A particle in a convex hexagon

The vertices are A(1, 0), B(3, 0), C(6, 2), D(5, 3), E(1, 4) and F(0, 1). Bound the lowest eigenvalue λ of the continuum −∇² with hard walls.

Bounds are rounded outwards (lower ones down, upper ones up), and mean energies are rounded up. Gaps and errors come from the printed bounds.

Each side has a linear function d that vanishes on it, and a point's distance from it is d/|∇d|.

side | function | length | value at (2, 2) | length/distance
AB | d₁ = y | 2 | 2 | 1
BC | d₂ = 3y + 6 − 2x | √13 | 8 | 13/8
CD | d₃ = 8 − x − y | √2 | 4 | 1/2
DE | d₄ = 17 − x − 4y | √17 | 7 | 17/7
EF | d₅ = 3x + 1 − y | √10 | 5 | 2
FA | d₆ = x + y − 1 | √2 | 3 | 2/3

The area is S = 15.5, the perimeter P = 15.719, and the last column adds up to Q = 8.2202. As 13d₁ + 3d₄ + d₅ = 52, the inradius is R ≤ 52/(13 + 3√17 + √10) ≤ 1.823. With j = 2.4048255… the first zero of J₀, the classical inequalities for convex regions give:

name | inequality | bound
Hersch | λ ≥ (π/2R)² | 0.7424
Makai | λ ≥ (πP/4S)² | 0.6344
Faber–Krahn | λ ≥ πj²/S | 1.172
Pólya–Szegő | λ ≤ j²Q/2S | 1.534
Pólya | λ ≤ (πP/2S)² | 2.538

Next, |∇ψ|² = (1/4)(∂xψ)² + (3/16)(∂xψ + 2∂yψ)² + (1/16)(3∂xψ − 2∂yψ)². The longest chords in these directions are (17/3)×(1, 0) (between C and (1/3, 2)), (16/9)×(1, 2) (between A and (25/9, 32/9)) and (4/3)×(3, −2) (between E and (5, 4/3)). On a chord t×v, the squared derivative along v costs at least π²/t², so λ ≥ π²(9/1156 + 243/4096 + 9/256) ≥ 1.009.

Barta's bound is the infimum of −∇²φ/φ for a positive φ. With φ = d₁^0.1 d₂^0.9 d₃^0.1 d₄^0.9 d₅^0.7 d₆^0.6 that ratio is

0.09/d₁² + 1.17/d₂² + 0.18/d₃² + 1.53/d₄² + 2.1/d₅² + 0.48/d₆² − 0.54/(d₁d₂) + 0.02/(d₁d₃) + 0.72/(d₁d₄) + 0.14/(d₁d₅) − 0.12/(d₁d₆) + 0.18/(d₂d₃) + 16.2/(d₂d₄) + 11.34/(d₂d₅) − 1.08/(d₂d₆) − 0.9/(d₃d₄) + 0.28/(d₃d₅) + 0.24/(d₃d₆) − 1.26/(d₄d₅) + 5.4/(d₄d₆) − 1.68/(d₅d₆).

Exact Bernstein coefficients on 15 triangles show it to be at least 0.856. At (2.1, 1.7), where d = (1.7, 6.9, 4.2, 8.1, 5.6, 2.8), it is 0.8587. This bound is below Faber–Krahn's.

Crouzeix–Raviart elements prove λ₂ ≥ 2.79, so Temple's bound is mean − variance/(2.79 − mean). The trial states are d₁d₂d₃d₄d₅d₆ times a polynomial. The mean energy and variance below belong to the polynomial that is best for Temple, and Rayleigh's upper bound has its own.

degree | terms | mean | variance | Temple | Rayleigh | gap/Rayleigh | time
0 | 1 | 1.464 | 0.627 | 0.991 | 1.464 | 32% | 5 ms
1 | 3 | 1.459 | 0.599 | 1.008 | 1.403 | 28% | 6 ms
2 | 6 | 1.429 | 0.512 | 1.052 | 1.363 | 23% | 10 ms
4 | 15 | 1.432 | 0.402 | 1.135 | 1.346 | 16% | 20 ms
6 | 28 | 1.4083 | 0.310 | 1.183 | 1.342 | 12% | 30 ms
8 | 45 | 1.398 | 0.259 | 1.211 | 1.3407 | 9.7% | 50 ms

Lehmann–Goerisch with 776 quintic finite-element functions gives 1.339587 ≤ λ ≤ 1.339589. Measured from the latter, Temple's error at degree 8 is about 120 times Rayleigh's. At D, with 149.0°, ψ grows as r^1.21, but these polynomials as r².